Choosing moments to bound the energy of a nine-site piece of the square lattice in the Hubbard model

The sites, with one orbital each, lie on a square grid:

             1   2
         3   4   5
 6   7   8   9

The 10 nearest-neighbour bonds are 1–2, 3–4–5, 6–7–8–9, 1–4, 2–5, 3–8 and 4–9. The Hamiltonian is H = −Σ tᵢⱼhᵢⱼ + U Σ nᵢ↑nᵢ↓, where hᵢⱼ = Σσ (c†ᵢσ cⱼσ + h.c.) hops along a bond. The hopping tᵢⱼ is 0.5 on 7–8, and 1 on the other bonds, with U = 6.

E₀ is the lowest energy of this finite lattice model with nine electrons. Which of 11 families of constraints raise a lower bound on it most cheaply?

Bounds are rounded outwards (lower ones down, upper ones up), and in the table of candidates, shares between 1.5% and 2% are rounded down. Unless stated otherwise, gaps and percentages come from the printed numbers.

The one-electron levels are ±2.460, ±1.496, ±0.980 and 0 (three times), so nine free electrons leave an open shell, with three in the three orbitals at 0, at a total of −9.87. With the interaction, the best determinant found gives E₀ ≤ −2.90171, and a Lanczos vector of spin 1/2 over 15,876 determinants gives E₀ ≤ −3.67461. Their difference, 0.77290, serves as the correlation energy.

A ground state chosen with total Sᶻ = ½ makes the matrix ⟨A†B⟩ positive semidefinite for A, B in any list of operators, and has ⟨A†(Σnᵢ − 9)⟩ = ⟨A†(Sᶻ − ½)⟩ = 0, so the least ⟨H⟩ under these conditions is a lower bound. The first list has 1, cᵢσ, nᵢ, nᵢ↑nᵢ↓, cᵢ↑cᵢ↓, the spins Sᵢ and their adjoints. Averaging over particle–hole conjugation and the four permutations of the sites that preserve H leaves 196 unknown moments, and the bound is −9.87156, which up to rounding is no better than dropping the interaction. No state has the optimal moments found. They make site 7 empty, single and double with probabilities p₀ = 0.000, p₁ = 1.000 and p₂ = 0.000, for which Cauchy–Schwarz limits √(⟨h₆₇⟩² + ⟨h₇₈⟩²) to √(8p₁)(√p₀ + √p₂) = 0.00, yet they have √(1.899² + 0.565²) = 1.98.

At site 8 the equations of motion are
  [c₈↑, H] = −c₃↑ − 0.5c₇↑ − c₉↑ + 6n₈↓c₈↑,
  [n₈↓c₈↑, H] = 6n₈↓c₈↑ − (n₈↓c₃↑ − S⁻₈c₃↓ + c†₃↓c₈↑c₈↓) − 0.5(n₈↓c₇↑ − S⁻₈c₇↓ + c†₇↓c₈↑c₈↓) − (n₈↓c₉↑ − S⁻₈c₉↓ + c†₉↓c₈↑c₈↓).
They suggest some of these 11 candidates, each taken together with adjoints, spin-rotated images and i ↔ j:
- Hubbard operators: nᵢ↓cᵢ↑ on the 9 sites
- bond hops: c†ᵢσ cⱼσ′ on the 10 bonds
- spin-dressed electrons: Sᶻᵢcⱼ↑ + S⁻ᵢcⱼ↓ on the 10 bonds
- charge-dressed electrons: nᵢcⱼ↑ on the 10 bonds
- pair-dressed holes: c†ⱼ↓cᵢ↑cᵢ↓ on the 10 bonds
- spin-3/2 operators: S⁺ᵢcⱼ↓ on the 10 bonds
- spin-dressed Hubbard operators: Sᶻᵢ(nⱼ↓ − ½)cⱼ↑ + S⁻ᵢ(nⱼ↑ − ½)cⱼ↓ on the 10 bonds
- distant spin dressings: Sᶻᵢcₖ↑ + S⁻ᵢcₖ↓ on the 11 pairs i, k two bonds apart
- distant pair dressings: c†ₖ↓cᵢ↑cᵢ↓ on the 11 pairs i, k two bonds apart
- two-site density matrices: ρ ⪰ 0 on the 10 bonds
- three-site density matrices: ρ ⪰ 0 on the 15 connected triples

Each round tries every candidate left. The table gives the share of the remaining gap that it closes, and in brackets the moments that it adds. Of those that close at least 2% and a third of the round's largest share, the best per added moment is kept. A row ends when its family is kept. We stop after six rounds. Figures for sets whose bounds aren't printed use unrounded values.

candidate | round 1 | round 2 | round 3 | round 4 | round 5 | round 6
Hubbard operators | 87% (67) | 77% (49)
bond hops | 76% (252) | 59% (240) | 1% (240) | 20% (203) | 0.4% (173) | 0.1% (173)
spin-dressed electrons | 0% (175) | 33% (157) | 65% (225)
charge-dressed electrons | 68% (161) | 44% (143) | 11% (211) | 5% (312) | 7% (416) | 9% (526)
pair-dressed holes | 53% (150) | 19% (138) | 6% (206) | 4% (321) | 4% (425) | 9% (535)
spin-3/2 operators | 0% (255) | 15% (237) | 1% (305) | 47% (340) | 5% (401) | 4% (498)
spin-dressed Hubbard operators | 0% (189) | 10% (171) | 28% (225) | 53% (307) | 37% (425)
distant spin dressings | 0% (164) | 20% (164) | 43% (213) | 66% (355)
distant pair dressings | 1.5% (151) | 9% (151) | 4% (207) | 2% (356) | 3% (449) | 10% (551)
two-site density matrices | 44% (18)
three-site density matrices | 80% (679) | 65% (661) | 53% (642) | 58% (545) | 12% (503) | 37% (406)

round | added | moments | largest block | seconds for the kept set | E₀ ≥ | gap/correlation energy
1 | two-site density matrices | 214 | 14 | 0.1 | −7.12678 | 447%
2 | Hubbard operators | 263 | 14 | 0.1 | −4.45642 | 101%
3 | spin-dressed electrons | 488 | 26 | 0.3 | −3.95095 | 36%
4 | distant spin dressings | 843 | 38 | 0.8 | −3.76835 | 12%
5 | spin-dressed Hubbard operators | 1268 | 50 | 1.7 | −3.73409 | 7.7%
6 | three-site density matrices | 1674 | 50 | 3.5 | −3.71234 | 4.9%

The spin-dressed electrons work together with the two-site density matrices: they raise the bound by under 0.001 in round 1, but by 1.138 in round 2. Once the Hubbard operators are in, the gain from three-site density matrices falls from 2.239 to 0.418. Leaving one family out of the final set multiplies its gap by 1.00 (two-site density matrices), 5.8 (Hubbard operators), 2.5 (spin-dressed electrons), 1.71 (distant spin dressings), 2.2 (spin-dressed Hubbard operators) and 1.58 (three-site density matrices).

Here are some uncertified moments of the optima found, beside the symmetry-averaged trial state's. Some spin correlations are left out.

moment | round 1 | round 2 | round 6 | trial state
⟨n₁↑n₁↓⟩ | 0.037 | 0.048 | 0.048 | 0.047
⟨n₂↑n₂↓⟩ | 0.037 | 0.054 | 0.052 | 0.052
⟨n₃↑n₃↓⟩ | 0.039 | 0.047 | 0.048 | 0.047
⟨n₄↑n₄↓⟩ | 0.040 | 0.085 | 0.078 | 0.076
⟨n₆↑n₆↓⟩ | 0.045 | 0.040 | 0.042 | 0.042
⟨h₁₂⟩ | 0.986 | 0.816 | 0.730 | 0.728
⟨h₁₄⟩ | 0.925 | 0.697 | 0.594 | 0.581
⟨h₃₄⟩ | 0.915 | 0.702 | 0.596 | 0.582
⟨h₃₈⟩ | 0.980 | 0.796 | 0.729 | 0.726
⟨h₆₇⟩ | 1.135 | 1.068 | 1.097 | 1.104
⟨S₁·S₂⟩ | – | – | −0.419 | −0.419
⟨S₁·S₄⟩ | – | – | −0.296 | −0.290
⟨S₃·S₄⟩ | – | – | −0.294 | −0.290
⟨S₃·S₈⟩ | – | – | −0.413 | −0.413

The mean occupations per one-electron orbital, each rounded on its own, are:

level | round 1 | round 2 | round 6 | trial state
−2.460 | 1.990 | 1.856 | 1.742 | 1.735
−1.496 | 1.959 | 1.687 | 1.604 | 1.589
−0.980 | 1.801 | 1.536 | 1.539 | 1.538
0.000 | 1.000 | 1.000 | 1.000 | 1.000
0.980 | 0.199 | 0.464 | 0.461 | 0.462
1.496 | 0.041 | 0.313 | 0.396 | 0.411
2.460 | 0.010 | 0.144 | 0.258 | 0.265

With the multipliers checked in interval arithmetic, the families kept give −3.71234 ≤ E₀ ≤ −3.67461. For other values of U, here is the bracket with the first list and Hubbard operators, and the share of it that one more family closes.

U | −8 | −2 | 1 | 2 | 4 | 8 | 16
E₀ ≤ | −36.303 | −15.331 | −8.137 | −6.760 | −4.844 | −2.924 | −1.568
E₀ ≥ | −37.964 | −16.123 | −8.480 | −7.326 | −5.613 | −3.659 | −2.067
bond hops | 1% | 2% | 0% | 0.3% | 1% | 2% | 2%
spin-dressed electrons | 14% | 8% | 70% | 68% | 65% | 64% | 67%
charge-dressed electrons | 33% | 19% | 5% | 7% | 10% | 11% | 11%
pair-dressed holes | 22% | 12% | 3% | 4% | 5% | 5% | 4%
spin-3/2 operators | 2% | 0.3% | 0.2% | 0.1% | 0.4% | 1% | 1%
spin-dressed Hubbard operators | 5% | 3% | 4% | 7% | 16% | 38% | 63%
distant spin dressings | 18% | 35% | 73% | 67% | 56% | 35% | 18%
distant pair dressings | 19% | 25% | 26% | 16% | 7% | 2% | 0.2%
two-site density matrices | 24% | 2% | 0% | 0% | 0.2% | 1% | 2%
three-site density matrices | 63% | 62% | 50% | 51% | 52% | 55% | 58%